A moment bootstrap for the Hubbard model of poly(1,3-cyclobutadienylene oxide)

An infinite chain of C4H2O units is modelled by one π orbital on each of the sites A, B, C, D (carbon); E (two-coordinate oxygen). Each cell's bonds, with the far end's cell offset in brackets, are of two types:
  α: A–B, A–D, B–C, C–D, with t = 2.4
  β: C–E, E–A(1), with t = 1.8
Coordination numbers are 3 for A and C, and 2 for B, D and E.

  H = −Σ_bonds t T_ij + Σ_sites [(U/2) q_i² + ε q_i],

with T_ij = Σ_σ (c†_iσ c_jσ + h.c.) and q_i = n_i − Z_i. Here U = 4; ε = 0, Z = 1 on A, B, C and D; ε = −2, Z = 2 on E. Energies are in eV. There are n = 6/5 electrons per site, or 6 per cell, and e is the ground-state energy per site. Which families of operators raise the lower bound on e most?

Bounds on e are rounded outwards (lower ones down, upper ones up). Gaps and percentages come from the rounded bounds.

For any operators O_a, the matrix ⟨O_a† O_b⟩ is positive semidefinite. The expectation values (moments) of a ground state averaged over the symmetries of H obey this. So the least energy of all symmetric moments that do, and that have the given density, is a lower bound, which a sum of squares certifies. Sites are named by position, so B1 is site B of cell 1. The equations of motion
  [c↑(A1), H] = −1.8 c↑(E0) + 4(n↓(A1) − ½) c↑(A1) − 2.4 [c↑(B1) + c↑(D1)],
  [c↑(B0), H] = −2.4 [c↑(A0) + c↑(C0)] + 4(n↓(B0) − ½) c↑(B0),
  [c↑(E0), H] = −1.8 [c↑(C0) + c↑(A1)] − 6 c↑(E0) + 4(n↓(E0) − ½) c↑(E0)
suggest which O to try.

Positive density matrices on single bonds, kept throughout, give e ≥ −3.4031. At that optimum the amplitudes g = ⟨c†_i↑ c_j↑⟩ around site A have Σg² = 2 × 0.4718² + 0.1902² ≈ 0.481, above Pauli's limit ⟨n↑⟩(1 − ⟨n↑⟩) = 0.496 × 0.504 ≈ 0.250. Operators are taken from windows: those of radius 0 to 5, counted in bonds, around the sites C0 E0 hold 2, 5, 8, 10, 12 and 15 sites. Taking as O every c_i and c†_i in the largest window gives −2.0564. That optimum has Σg² = 2 × 0.246² + 0.157² ≈ 0.146. The site is empty, spin up, spin down or doubly occupied with probabilities 0.036, 0.4515, 0.4515 and 0.061, for which Cauchy–Schwarz allows 0.4515(√0.036 + √0.061)² ≈ 0.086, so no state has these moments. Adding b_iσ = (2n_i,−σ − 1)c_iσ gives −1.7785. With windows of radius 0, 1, 2, 3 and 5 this bound is −3.4031, −2.3519, −1.8139, −1.7859 and −1.7785.

Upper bounds come from trial states. Uncorrelated sites, filled at random so as to minimize just the on-site terms, have energy 0. A Hartree–Fock state in a doubled cell (local spins up to 0.31, hardly any net spin) gives e ≤ −1.5654. Matrix-product states of bond dimension 16, 40 and 100 give e ≤ −1.6163, −1.6192 and −1.6194. A gap is the distance from a lower bound to −1.6194, relative to the energy 1.6194 gained over the uncorrelated sites.

Each round now tries every remaining family and keeps the best. One-site operators fill the window of radius 2, and the others that of radius 1, which has 4 bonds. Here a pair i, j is a bond; a triple i, j, k is any three connected sites; l is two bonds from i; ñ_i = n_i − 1; S is the spin. Adjoints and all spin components are included. The 3-site ρ is the density matrix of the sites A0 B0 D0, A0 B0 C0, B0 C0 E0 and C0 E0 A1. A ground state also has ⟨[H, O]⟩ = 0, which is tried for number-conserving O of low degree whose equation needs no new moments. Each entry is the rise of the rounded lower bound, in percent of the distance 0.1591 from −1.7785 to the upper bound, and 0 stands for anything under 0.05.
family | new moments at first | round 1 | round 2 | round 3 | round 4 | round 5 | round 6
{n_i, n_i², S_i, c†_i c_j} | 91 | 0 | 1.3 | 0 | 0.1 | 0.1 | 0.1
{c_i c_i, c_i c_j} | 29 | 0 | 1.1 | 0 | 0.1 | 0.2 | 0.4
ñ_i c_j | 112 | 2.8 | 6.0 | 2.7 | 1.4 | 1.1 | 4.1
S_i c_j | 116 | 31.9 | 16.3 | kept | kept | kept | kept
c†_i c_j c_j | 111 | 1.6 | 3.3 | 2.9 | 1.7 | kept | kept
S_i S_j | 9 | 0 | 0 | 0 | 0.1 | 0 | 0
S_i b_j | 116 | 7.1 | 6.9 | 1.8 | 1.3 | 0.9 | 0.9
c_i c_j c_k | 45 | 0 | 0 | 0 | 0.1 | 0 | 0
c_i c_l | 13 | 0 | 0 | 0 | 0.1 | 0 | 0
S_i c_l | 112 | 40.4 | 6.3 | 10.0 | kept | kept | kept
3-site ρ | 215 | 48.0 | kept | kept | kept | kept | kept
⟨[H, O]⟩ = 0 | 0 | 1.4 | 2.1 | 1.3 | 0.8 | 1.2 | kept
Once 3-site ρ is in, the gain from ñ_i c_j grows from 2.8% to 6.0%. Most of what S_i c_l offered in round 1 is also supplied by 3-site ρ.

In the ladder each row adds to those above it. The last columns are some uncertified means at one optimum. Sums and limits use their unrounded values.
added | moments | largest matrix | seconds for this solve alone | lower bound | gap | q_i² on A and C | q_i² on B and D | T_ij on α | T_ij on β | S_i·S_j on α | Σg² | its Cauchy–Schwarz limit
bonds only | 26 | 4 | <0.1 | −3.4031 | 110% | 0.404 | 0.409 | 1.887 | 0.761 | −0.418 | 0.481 | 0.241
c_i | 52 | 15 | <0.1 | −2.0564 | 27% | 0.097 | 0.102 | 0.984 | 0.628 | −0.646 | 0.146 | 0.086
b_i | 118 | 30 | 0.1 | −1.7785 | 9.8% | 0.245 | 0.209 | 0.962 | 0.598 | −0.427 | 0.138 | 0.185
3-site ρ | 333 | 30 | 0.5 | −1.7022 | 5.1% | 0.273 | 0.262 | 0.945 | 0.639 | −0.218 | 0.137 | 0.198
S_i c_j | 417 | 38 | 0.7 | −1.6762 | 3.5% | 0.301 | 0.258 | 0.947 | 0.610 | −0.215 | 0.135 | 0.209
S_i c_l | 526 | 46 | 1 | −1.6603 | 2.5% | 0.303 | 0.271 | 0.945 | 0.614 | −0.242 | 0.135 | 0.210
c†_i c_j c_j | 622 | 54 | 1 | −1.6576 | 2.4% | 0.303 | 0.272 | 0.945 | 0.612 | −0.242 | 0.135 | 0.210
⟨[H, O]⟩ = 0 | 622 | 54 | 1 | −1.6557 | 2.2% | 0.306 | 0.276 | 0.945 | 0.614 | −0.241 | 0.135 | 0.211
ñ_i c_j | 729 | 62 | 2 | −1.6491 | 1.8% | 0.315 | 0.277 | 0.946 | 0.613 | −0.232 | 0.135 | 0.215
all the others at once | 955 | 70 | 3 | −1.6475 | 1.7% | 0.314 | 0.275 | 0.944 | 0.611 | −0.231 | 0.135 | 0.215
A spin with three neighbours has Σ_j S_i·S_j ≥ −1.25. In the row 'c_i', site A holds a spin with probability 0.903, which allows −1.129, yet the sum is −1.364. The later rows respect this to 0.01 at that site.

From the bound −1.6491 after round 6, leaving out c_i costs 0.4711; b_i costs 0.0693; S_i c_j costs 0.0268; S_i c_l costs 0.0116; 3-site ρ costs 0.0096; c†_i c_j c_j costs 0.0075; ⟨[H, O]⟩ = 0 costs 0.0068; ñ_i c_j costs 0.0066.

The gap 0.0281 of the best bound splits among the terms of H by the difference of their uncertified means:
term | coefficient per site | mean in the bound | in the best trial state | part of the gap
q_i² on A and C | 0.8 | 0.3142 | 0.2955 | −0.015
q_i² on B and D | 0.8 | 0.2752 | 0.2548 | −0.016
q_i² on E | 0.4 | 0.1720 | 0.1371 | −0.014
q_i on E | −0.4 | −0.1636 | −0.1319 | −0.013
T_ij on α bonds | −1.92 | 0.9444 | 0.9362 | 0.016
T_ij on β bonds | −0.72 | 0.6110 | 0.5137 | 0.070

Result: −1.6475 ≤ e ≤ −1.6194 eV, a gap of 1.7%. The best mean-field energy found, −1.5654, is too high by 0.0540 to 0.0821.